Building the Kantorovich potential of five electrons on 8 sites of a triangular lattice

A finite lattice model has five electrons, at most two per site. Along two unit vectors at 60°, the sites are A (3,0), B (3,1), C (2,2), D (3,2), E (4,2), F (1,3), G (2,3), H (0,4):

    A
     B
    C D E
   F G
  H

The Coulomb pair energy 60/r is rounded to w = 60, 35, 30, 23, 20, 17, 17 at squared distances r² = 1, 3, 4, 7, 9, 12, 13. A pair on one site has w = 90. The mean occupations are ρ = A 0.2, B 0.8, C 0.6, D 1.2, E 0.4, F 0.4, G 1.2, H 0.2. A plan is a mixture of configurations (lists of occupied sites) with these means, and V is the least mean repulsion of any plan. No quantum state with these occupations has less.

The pair energies are
   A  B  C  D  E  F  G  H
A 90 60 35 30 23 23 23 17
B    90 60 60 35 30 35 20
C       90 60 30 60 60 30
D          90 60 35 60 23
E             90 23 35 17
F                90 60 60
G                   90 35
H                      90

Given any potential u on the sites, call a configuration's repulsion minus its sum of u its net energy. If c is the lowest of the 504 net energies, averaging gives V ≥ c + Σ u_i ρ_i. Start from the Fermi–Amaldi potential, 4/5 of Σ_j w_ij ρ_j, rounded: u = A 138, B 211, C 236, D 250, E 171, F 189, G 235, H 125. The lowest is BDEFG, with c = 433 − 211 − 250 − 171 − 189 − 235 = −623, so V ≥ −623 + 1089 = 466.

If every lowest configuration has at most k electrons in a set S, but ρ(S) > k, raising u on S by δ gains δ(ρ(S) − k), until a fuller configuration ties. Each step scans many sets for an S with a large gain. It lists the configurations that are lowest, then one that ties with them soonest and its present net energy.
1. S = BCDG has ρ = 3.8 but gets 3 from BDEFG. BCDGH has 4 there, at 443 − 211 − 236 − 250 − 235 − 125 = −614, so δ = 9. Now u = (138, 220, 245, 259, 171, 189, 244, 125), c = −650, V ≥ 473.2.
2. S = DG has ρ = 2.4 but gets 2 from BCDGH, BDEFG. BDDFG has 3 there, at 525 − 220 − 259 − 259 − 189 − 244 = −646, so δ = 4. Now u = (138, 220, 245, 263, 171, 189, 248, 125), c = −658, V ≥ 474.8.
3. S = CDE has ρ = 2.2 but gets 2 from BCDGH, BDDFG, BDEFG. BCDEG has 3 there, at 495 − 220 − 245 − 263 − 171 − 248 = −652, so δ = 6. Now u = (138, 220, 251, 269, 177, 189, 248, 125), c = −670, V ≥ 476.
4. S = A has ρ = 0.2 but gets none from BCDEG, BCDGH, BDDFG, BDEFG. ACDDG has 1 there, at 508 − 138 − 251 − 269 − 269 − 248 = −667, so δ = 3. Now u = (141, 220, 251, 269, 177, 189, 248, 125), c = −670, V ≥ 476.6.
5. S = G has ρ = 1.2 but gets 1 from ACDDG, ACDEG, ADDFG, BCDEG, BCDGH, BDDFG, BDEFG. BCEGG has 2 there, at 475 − 220 − 251 − 177 − 248 − 248 = −669, so δ = 1. Now u = (141, 220, 251, 269, 177, 189, 249, 125), c = −671, V ≥ 476.8.

The lowest configurations can now be mixed into ρ, and such a plan attains the bound:
probability | configuration | repulsion | sum of u
0.4 | BDDFG | 60 + 60 + 30 + 35 + 90 + 35 + 60 + 35 + 60 + 60 = 525 | 1196
0.2 | ACDEG | 35 + 30 + 23 + 23 + 60 + 30 + 60 + 60 + 60 + 35 = 416 | 1087
0.2 | BCDGH | 60 + 60 + 35 + 20 + 60 + 60 + 30 + 60 + 23 + 35 = 443 | 1114
0.2 | BCEGG | 60 + 35 + 35 + 35 + 30 + 60 + 60 + 35 + 35 + 90 = 475 | 1146
Hence V = 0.4·525 + 0.2·416 + 0.2·443 + 0.2·475 = 476.8, which is 203.64 below the mean field, ½Σ_ij w_ij ρ_i ρ_j = 680.44. Relative to that 203.64, the gap was 5.3% initially, 1.8% after step 1, 0.39% after step 3 and 0.098% after step 4.